Casimir bounds for V₁₂ as a trivalent cage of 1 triangle, 3 quadrilaterals, 3 pentagons and 1 hexagon

All 12 sites are V⁴⁺ (s = 1/2). H = Σ J Sᵢ·Sⱼ over 18 bonds (model values, cm⁻¹):
J = 60 on the path 1–2–…–12, 1–3, 1–7, 2–9, 4–10, 5–11, 6–12, 8–12
Bound E₀, the lowest of its 4096 energies, by splitting H into solvable pieces.

Bounds are rounded outwards (lower ones down, upper ones up). Gaps, the slack and its shares come from the printed numbers.

If H is a sum of pieces, E₀ is at least the sum of their lowest eigenvalues. S(A) sums the spins on the sites A, so S(A)² = Σ s(s+1) + 2Σ Sᵢ·Sⱼ. Two such spins of sizes a and b, coupled to c (written a ⊗ b → c), have S(A)·S(B) = [c(c+1) − a(a+1) − b(b+1)]/2. Images are under (1 3)(4 7)(5 6)(8 10)(11 12).

Minimizing each bond, E₀ ≥ −18×60×(1/2)×(1/2 + 1) = −810. That would need S₁·S(2,3,7) = −3×0.75 = −2.25, below its minimum −1.25.

A star is a site with some of its neighbours. A linear program shares the couplings among stars:
  30 S₁·S(2,3,7) ≥ −30×(1/2)×(3/2 + 1) = −37.5; likewise S₃·S(1,2,4)
  30 S₂·S(1,3,9) ≥ −30×(1/2)×(3/2 + 1) = −37.5
  30 S₄·S(3,5,10) ≥ −30×(1/2)×(3/2 + 1) = −37.5; likewise S₇·S(1,6,8)
  30 S₅·S(4,6,11) ≥ −30×(1/2)×(3/2 + 1) = −37.5; likewise S₆·S(5,7,12)
  30 S₈·S(7,9,12) ≥ −30×(1/2)×(3/2 + 1) = −37.5; likewise S₁₀·S(4,9,11)
  30 S₉·S(2,8,10) ≥ −30×(1/2)×(3/2 + 1) = −37.5
  30 S₁₁·S(5,10,12) ≥ −30×(1/2)×(3/2 + 1) = −37.5; likewise S₁₂·S(6,8,11)
Pairs in several pieces get their full J: 2×30 = 60 on 1–2, 1–3, 1–7, 2–9, 4–5, 4–10, 5–6, 5–11, 8–9, 8–12, 11–12 (and pairs equivalent by symmetry). So E₀ ≥ −2×37.5 − 37.5 − 2×37.5 − 2×37.5 − 2×37.5 − 37.5 − 2×37.5 = −450. Triangles such as S(1,2,3)² gain nothing. Bicliques such as S(4,11)·S(5,10) gain nothing.

Any state's mean energy bounds E₀ from above. A collinear state with 2, 3, 5, 7, 10, 12 down frustrates 2–3, 8–9 and gives −16×15 + 2×15 = −210. In a coupled state Sᵢ acts as gᵢS(A) (projection theorem), with g = 1 at first. Joining A to B adds the energy K times the product S(A)·S(B), where K = Σ J gᵢgⱼ over the bonds between them:
  Align S(2,8) to 1: g = 1/2.
  Align S(3,7) to 1: g = 1/2.
  Align S(4,11) to 1: g = 1/2.
  S(4,11) with S₁₀, 1 ⊗ 1/2 → 1/2: product (0.75 − 2 − 0.75)/2 = −1, K = 2×60×(1/2) = 60, energy −60; g scales by (2 − 1)/0.75 = 4/3 and −1/3.
  S(4,10,11) with S₆, 1/2 ⊗ 1/2 → 1: product (2 − 0.75 − 0.75)/2 = 0.25, K = 0, energy 0; g scales by 1/2 and 1/2.
  S(2,8) with S₉, 1 ⊗ 1/2 → 1/2: product (0.75 − 2 − 0.75)/2 = −1, K = 2×60×(1/2) = 60, energy −60; g scales by (2 − 1)/0.75 = 4/3 and −1/3.
  S(4,6,10,11) with S₅, 1 ⊗ 1/2 → 1/2: product (0.75 − 2 − 0.75)/2 = −1, K = 2×60×(1/3) + 60×(1/2) = 70, energy −70; g scales by (2 − 1)/0.75 = 4/3 and −1/3.
  S(2,8,9) with S(4,5,6,10,11), 1/2 ⊗ 1/2 → 1: product (2 − 0.75 − 0.75)/2 = 0.25, K = 60×(−1/3)×(−2/9) = 40/9, energy 10/9; g scales by 1/2 and 1/2.
  S₁ with S(3,7), 1/2 ⊗ 1 → 1/2: product (0.75 − 0.75 − 2)/2 = −1, K = 2×60×(1/2) = 60, energy −60; g scales by (0.75 − 1)/0.75 = −1/3 and 4/3.
  S(1,3,7) with S(2,4,5,6,8,9,10,11), 1/2 ⊗ 1 → 1/2: product (0.75 − 0.75 − 2)/2 = −1, K = 60×(−1/3)×(1/3) + 3×60×(1/3)×(2/3) + 60×(2/9)×(2/3) = 380/9, energy −380/9; g scales by (0.75 − 1)/0.75 = −1/3 and 4/3.
  S(1…11) with S₁₂, 1/2 ⊗ 1/2 → 0: product (0 − 0.75 − 0.75)/2 = −0.75, K = 2×60×(4/9) + 60×(8/27) = 640/9, energy −160/3.
So E₀ ≤ −3×60 − 70 + 10/9 − 380/9 − 160/3 = −3100/9, with S = 0.

method | certified E₀ | relative gap to −376.33
18 bonds | ≥ −810.00 | 115%
+ 48 stars | ≥ −450.00 | 20%
+ 1 triangle | ≥ −450.00 | 20%
+ 3 bicliques | ≥ −450.00 | 20%
+ mixtures of S(A)², S(B)², S(A)·S(B) on pairs, ≤ 6 connected sites, stars or bicliques (0.3 s) | ≥ −423.88 | 13%
SDP, ⟨O†O⟩ ≥ 0 for O linear in the spins (36 moments, <0.1 s) | ≥ −669.88 | 78%
SDP, O quadratic (796 moments, 0.7 s) | ≥ −381.51 | 1.4%
collinear | ≤ −210.00 | 44%
coupled | ≤ −344.44 | 8.5%
diagonalization (blocks ≤ 297, <0.1 s) | −376.34 to −376.33 | 0

Uncertified ⟨Sᵢ·Sⱼ⟩, averaged over images, in the ground state (coupled state in brackets): −0.062 (−0.056) on 1–2, −0.524 (−0.500) on 1–3, −0.334 (−0.324) on 1–7, −0.658 (−0.500) on 2–9, −0.372 (−0.278) on 4–5, −0.436 (−0.361) on 4–10, −0.365 (−0.500) on 5–6, −0.423 (−0.333) on 5–11, −0.162 (−0.241) on 8–9, −0.423 (−0.417) on 8–12, −0.305 (−0.222) on 11–12. The last split's slack, −376.33 + 450 = 73.67, divides among its pieces by how far their means in that state (from unrounded correlations) exceed their minima:
piece | mean | minimum | share with images
30 S₁·S(2,3,7) | −27.6 | −37.5 | 27%
30 S₂·S(1,3,9) | −23.4 | −37.5 | 19%
30 S₈·S(7,9,12) | −30.6 | −37.5 | 19%
30 S₉·S(2,8,10) | −29.4 | −37.5 | 11%
30 S₄·S(3,5,10) | −34.2 | −37.5 | 9%
30 S₁₁·S(5,10,12) | −34.5 | −37.5 | 8%
30 S₅·S(4,6,11) | −34.8 | −37.5 | 7%

Diagonalization finds S = 0 for the ground state. It puts other total spins, led by 1, above −344.16, so at least 32.17 cm⁻¹ higher.